Quantum Max Cut on a graph with 7 vertices and 14 edges

On 7 qubits, hᵢⱼ = (1 − SWAPᵢⱼ)/2 projects on a singlet. Bound the top eigenvalue λ of Σ hᵢⱼ over the 14 edges 1–2, 1–7, 2–3, 2–7, 3–4, 3–5, 3–6, 3–7, 4–5, 4–6, 4–7, 5–6, 5–7, 6–7.

Bounds are rounded outwards (lower ones down, upper ones up). Percentages come from the printed bounds, and the share of λ that the matching achieves is rounded down.

Any state's score bounds λ from below. A maximum cut, {1,3,6,7} | {2,4,5}, misses 1–7, 3–6, 3–7, 4–5, 6–7, and scores 9/2 as a product state. Singlets on the matching 1–7, 3–6, 4–5 leave 1/4 on the other edges, and score 3 + 11/4 = 5.75.

From above, a star of d edges has Σh ≤ (d+1)/2, so the positive parts of 2⟨h⟩ − 1 form a fractional matching. Its dual, yᵢ + yⱼ ≥ 1 with y = 1/2 on every vertex, gives λ ≤ (14 + 3.5)/2 = 8.75.

Squares of Hermitian operators are nonnegative, and expand by h² = h and {hᵢⱼ, hᵢₖ} = (hᵢⱼ + hᵢₖ − hⱼₖ)/2. Images are under the 6 symmetries generated by (5 6) and (4 5).
  (6 − 3h₁₂ − 4h₂₃ − 2h₂₇)² = 36 − 18h₁₂ − 22h₂₃ − 13h₂₇ − 6h₁₃ − 3h₁₇ − 4h₃₇, weight 3
  (6 − 3h₂₃ − 2(h₃₄ + h₃₅ + h₃₆ + h₃₇))² = 36 − 15h₂₃ − 11(h₃₄ + h₃₅ + h₃₆ + h₃₇) − 3(h₂₄ + h₂₅ + h₂₆ + h₂₇) − 2(h₄₅ + h₄₆ + h₄₇ + h₅₆ + h₅₇ + h₆₇), weight 10
  (5 − 2h₃₄ − 3(h₄₅ + h₄₆ + h₄₇))² = 25 − 7h₃₄ − 9(h₄₅ + h₄₆ + h₄₇) − 3(h₃₅ + h₃₆ + h₃₇) − 4.5(h₅₆ + h₅₇ + h₆₇), weight 9, 3 images
  (3 − (h₁₇ + h₃₇ + h₄₇ + h₅₇ + h₆₇))² = 9 − 3(h₁₇ + h₃₇ + h₄₇ + h₅₇ + h₆₇) − 0.5(h₁₃ + h₁₄ + h₁₅ + h₁₆ + h₃₄ + h₃₅ + h₃₆ + h₄₅ + h₄₆ + h₅₆), weight 10
  (4 − h₁₇ − 2(h₄₇ + h₅₇ + h₆₇))² = 16 − 4h₁₇ − 7(h₄₇ + h₅₇ + h₆₇) − (h₁₄ + h₁₅ + h₁₆) − 2(h₄₅ + h₄₆ + h₅₆), weight 3
  (3 − 2(h₁₂ + h₁₇ + h₂₇))² = 9 − 6(h₁₂ + h₁₇ + h₂₇), weight 30
The weighted sum is ≥ 0, with constant 3×36 + 10×36 + 3×9×25 + 10×9 + 3×16 + 30×9 = 1551. Dropping non-edges, each coefficient of −h should reach 233:
  1–2: 3×18 + 30×6 = 234
  1–7: 3×3 + 10×3 + 3×4 + 30×6 = 231, short by 2
  2–3: 3×22 + 10×15 = 216, short by 17
  2–7: 3×13 + 10×3 + 30×6 = 249
  3–4, 3–5, 3–6: 10×11 + 9×7 + 2×9×3 + 10×0.5 = 232, short by 1 each
  3–7: 3×4 + 10×11 + 3×9×3 + 10×3 = 233
  4–5, 4–6, 5–6: 10×2 + 2×9×9 + 9×4.5 + 10×0.5 + 3×2 = 233.5
  4–7, 5–7, 6–7: 10×2 + 9×9 + 2×9×4.5 + 10×3 + 3×7 = 233
Since h ≤ 1, λ ≤ (1551 + 22)/233 < 6.7511.

Diagonalization certifies 6.20710 ≤ λ ≤ 6.20711. Measured from the lower end, the stars are 41% off and these squares 8.8%. At level k of a hierarchy, a semidefinite program finds the best sum of squares of degree-k polynomials in Paulis or swaps:
  Pauli level 1 (11 moments): λ ≤ 7.2501, 17% off
  swap level 1 (42 moments): λ ≤ 6.3849, 2.9% off
  Pauli level 2 (42 moments): λ ≤ 6.3113, 1.7% off
  swap level 2 (67 moments, 0.3 s): λ ≤ 6.20711, <0.001% off

Uncertified ⟨h⟩ at swap level 1 (in brackets, one of several top eigenstates, symmetrized), for one edge of each symmetry class: 0.67 (0.43) on 1–2, 0.58 (0.68) on 1–7, 0.72 (0.85) on 2–3, 0.24 (0.32) on 2–7, 0.39 (0.31) on 3–4, 0.28 (0.32) on 3–7, 0.50 (0.50) on 4–5, 0.41 (0.39) on 4–7. The relaxation puts 7.769 on the 21 pairs within {1…7}, where a total spin ≥ 1/2 allows (7 − 1)(7 + 3)/8 = 7.5. That constraint alone gives 6.3213, closing 36% of the gap. Summed before rounding, the relaxation puts 4.171 on 3–4, 3–5, 3–6, 3–7, 4–5, 4–6, 4–7, 5–6, 5–7, 6–7, whose top eigenvalue is ≈ 4.000. That constraint alone gives 6.3374, closing 27% of the gap.

Total spin 7/2 scores 0. For each lower total spin S, the top eigenvalue, and its bound from swap level 1 with ⟨hS²⟩ = S(S+1)⟨h⟩ imposed:
  S = 5/2, irrep [6,1], dimension 7 − 1 = 6: 3.5; bound 3.501
  S = 3/2, irrep [5,2], dimension 21 − 7 = 14: x/2 ≈ 5.543, where x³ − 26x² + 220x − 606 = 0; bound 5.544
  S = 1/2, irrep [4,3], dimension 35 − 21 = 14: x/2 ≈ 6.207, where x² − 22x + 119 = 0; bound 6.300
Only S = 1/2 has a bound reaching λ.

By the printed squares alone, the matching achieves 5.75/6.7511 ≥ 85.1% of λ.